Partition function of an Ising spin glass on a random cubic graph

Spins σ = ±1 on sites a to p have H = −ΣJσσ′ over 24 bonds.
J = 1: bi, bo, ce, ej, gl, hm
J = −1: al, cn, dk, dm, fp
J = 2: ai, ak, bn, gp, in, jo, lp
J = −2: cf, do, eh, fg, hj, km
Bound ln Z at kT = 3.

Bounds are rounded outwards (lower ones down, upper ones up), and the gaps between them come from the printed numbers.

As a trial state, keep only the tree ai, ak, al, bn, bo, cf, do, eh, fg, gp, hj, in, jo, km, lp. Correlations multiply along it, with t₁ = tanh(1/3) = 0.3215 and t₂ = tanh(2/3) = 0.5828, so the other bonds' J⟨σσ⟩ are: bi via n, t₂²; ce via fgplainbojh, −t₁²t₂¹⁰; cn via fgplai, t₁t₂⁶; dk via obnia, t₁t₂⁵; dm via obniak, −t₁t₂⁶; ej via h, t₂²; fp via g, t₂²; gl via p, t₂²; hm via jobniak, t₁t₂⁷. Gibbs–Bogoliubov adds (4t₂² + t₁t₂⁵ + t₁t₂⁷ − t₁²t₂¹⁰)/T to 16 ln 2 + 13 ln cosh(2/3) + 2 ln cosh(1/3), so ln Z ≥ 14.359. Retuning the tree's correlations gives 14.513, with gp moving most, to 0.83.

If a random tree contains each bond with probability ρ, then H is the mean of tree models with couplings J/ρ, and convexity bounds ln Z from above. With the two trees
ai, bn, ce, cf, cn, dm, do, eh, fp, gp, hj, hm, in, km, lp
ak, al, bi, bo, cf, dk, do, eh, ej, fg, gl, gp, in, jo, km
equally likely, ln Z ≤ 16 ln 2 + (7/2) ln cosh(4/3) + (23/2) ln cosh(2/3) ≤ 15.953. Weighting all spanning trees by Π|J| makes ρ = |J| times the effective resistance: it runs from about 0.42 on bi to about 0.85 on cf. The unrounded values give 15.815.

Any n sites can hold Σρ ≤ n − 1, and within that limit the best ρ evens out |J|/ρ. Taking the densest part each time, and then contracting it, gives the bonds among f, g, l, p, with Σ|J| = 8 for three tree bonds; then eh, ej, hj, with Σ|J| = 5 for two tree bonds; then bi, bn, in, with Σ|J| = 5 for two tree bonds; then the rest, with Σ|J| = 19 for eight tree bonds. So ln Z ≤ 16 ln 2 + 3 ln cosh(8/9) + 4 ln cosh(5/6) + 8 ln cosh(19/24) ≤ 15.681, whatever the signs.

Splitting Z by the relative signs of some spins merges them into one, which feels the sum of their fields. Each line bounds one branch's ln Z with its own best ρ, after any constant ΣJσσ′/T among the merged spins.
k = m: field 2a − 2d + h; −2/3 + 15 ln 2 + 3 ln cosh(8/9) + 4 ln cosh(5/6) + 7 ln cosh(17/21) ≤ 14.119
k = −m: field 2a − h; 2/3 + 15 ln 2 + 3 ln cosh(8/9) + 4 ln cosh(5/6) + 6 ln cosh(13/18) + ln cosh(2/3) ≤ 15.025
k = m = i: field 4a + b − 2d + h + 2n; −2/3 + 14 ln 2 + ln cosh(4/3) + 3 ln cosh(8/9) + 7 ln cosh(6/7) + 2 ln cosh(5/6) ≤ 13.7340
k = m = −i: field −b − 2d + h − 2n; −2/3 + 14 ln 2 + 3 ln cosh(8/9) + 7 ln cosh(6/7) + 2 ln cosh(2/3) + ln cosh(1/3) ≤ 12.8698
k = −m = i: field 4a + b − h + 2n; 2/3 + 14 ln 2 + ln cosh(4/3) + 3 ln cosh(8/9) + 4 ln cosh(5/6) + 4 ln cosh(3/4) + ln cosh(2/3) ≤ 14.6272
k = −m = −i: field −b − h − 2n; 2/3 + 14 ln 2 + 3 ln cosh(8/9) + 4 ln cosh(5/6) + 5 ln cosh(2/3) + ln cosh(1/3) ≤ 13.7712
The table sums Z over these branches and those of further splits, giving each its own retuned tree for the lower bound. The spins are picked greedily for the upper bound, in an untimed search. Gaps are relative to ln Z − 16 ln 2, which by enumeration is 3.666.
spins merged | ln Z ≥ | ln Z ≤ | gap | time
km | 14.538 | 15.365 | 23% | 0.2 s
kmi | 14.569 | 15.324 | 21% | 0.3 s
kmib | 14.604 | 15.245 | 17% | 0.5 s
kmibj | 14.655 | 15.140 | 13% | 0.8 s
kmibjc | 14.685 | 15.059 | 10% | 1 s
kmibjcd | 14.695 | 14.994 | 8.2% | 2 s
kmibjcde | 14.706 | 14.963 | 7.0% | 5 s

Of five rings of 3 bonds, dkm is frustrated; of one ring of 4 bonds, none is frustrated. Enumeration gives the levels −33 (×2), −31 (×4), −29 (×14), −27 (×32), … and ln Z = 14.756. Bethe's choice ρ = 1 gives 14.388, which the bounds already show to be too low. At other temperatures, without branching, ln Z is bounded as follows.
T | tree ≥ | exact | reweighted ≤
12 | 11.28 | 11.32 | 11.41
6 | 11.91 | 12.01 | 12.33
3/2 | 23.46 | 23.65 | 25.92
3/4 | 44.83 | 44.86 | 50.05